Relaxation rate of a birth–death process with saturable gain

A count n = 0, 1, 2, … rises by one at rate b(n) = 8n/(n + 4) + 4(n + 1)/(n + 3) (saturating self-activation + saturable gain) and falls by one at rate d(n) = 3n (decay). Bound the generator's gap Δ, with no cut-off on n.

Bounds are rounded outwards (lower ones down, upper ones up), and the constant B in Hardy's inequality is rounded up. Percentages come from the printed bounds.

For any observable f, the differences f(n+1) − f(n) decay under a tridiagonal matrix whose row n is −d(n), a(n) = b(n) + d(n+1), −b(n+1). Constants drop out, so its lowest level is Δ. A positive trial vector with successive ratios v(n) gives Chen's Barta-type bound Δ ≥ inf κ(n), κ = a(n) − d(n)/v(n−1) − b(n+1)v(n).
With v = 1, κ = (3n³ + 36n² + 101n + 44)/[(n + 4)(n + 3)(n + 5)], and runs 11/15, 23/15, 69/35, 47/21, 152/63, 38/15, …. Its least value is at n = 0, so Δ ≥ 11/15.

From π(n+1)/π(n) = b(n)/d(n+1), the equilibrium π runs 0.501, 0.223, 0.134, 0.075, 0.038, 0.017, 0.0072, 0.0027, …, with median 0. Hardy's inequality gives Δ ≥ 1/(4B), where B is the largest product of a tail's probability and the resistance Σ1/(πb) between it and the median. From the unrounded π, the largest is 0.276 × 2.74 for n ≥ 2. So Δ ≥ 1/(4 × 0.757) ≥ 0.330.

To force κ ≥ x, take p(n) = b(n+1)v(n) from the pivots p(n) = a(n) − x − b(n)d(n)/p(n−1):
n | b | d | a | p at x = 1.54, rounded down | at 1.56, up
0 | 4/3 | 0 | 13/3 | 2.79 | 2.78
1 | 3.6 | 3 | 9.6 | 4.18 | 4.16
2 | 76/15 | 6 | 211/15 | 5.25 | 5.2
3 | 128/21 | 9 | 380/21 | 6.1 | 5.99
4 | 48/7 | 12 | 153/7 | 6.82 | 6.56
5 | 67/9 | 15 | 229/9 | 7.53 | 6.87
6 | 356/45 | 18 | 1301/45 | 8.46 | 6.63
7 | 456/55 | 21 | 1776/55 | – | 4.48
8 | 284/33 | 24 | 1175/33 | – | −12
As p(6) ≥ b(7), continue with v = 1. Then κ(7 + j) − 1.54 ≥ (73j³ + 2409j² + 24426j + 75560)/[50(j + 11)(j + 10)(j + 12)] ≥ 0, so Δ ≥ 1.54. The pivot −12 shows that a finite block has a level at or below 1.56, so Δ ≤ 1.56.

The same two tests, with x optimized:
pivots kept | tail v | Δ ≥ | Δ ≤ | width over the best upper bound | seconds
2 | 1 | 1.14 | 2.76 | 105% | 0.2
4 | 1 | 1.471 | 1.84 | 24% | 0.2
6 | 1 | 1.539 | 1.611 | 4.6% | 0.2
8 | 1 | 1.5489 | 1.5593 | 0.67% | 0.2
10 | 1 | 1.54997 | 1.55104 | 0.069% | 0.2
12 | 1 | 1.55005 | 1.55014 | 0.0058% | 0.2
14 | 1 | 1.55005 | 1.55007 | 0.0013% | 0.2

So 1.55005 ≤ Δ ≤ 1.55007, a width of 0.0013% of the upper bound. Hardy reaches 21% of that bound, and v = 1 reaches 47%. The test function n has ⟨b⟩/Var n ≈ 3.09/1.91, about 1.04 times that bound (uncertified).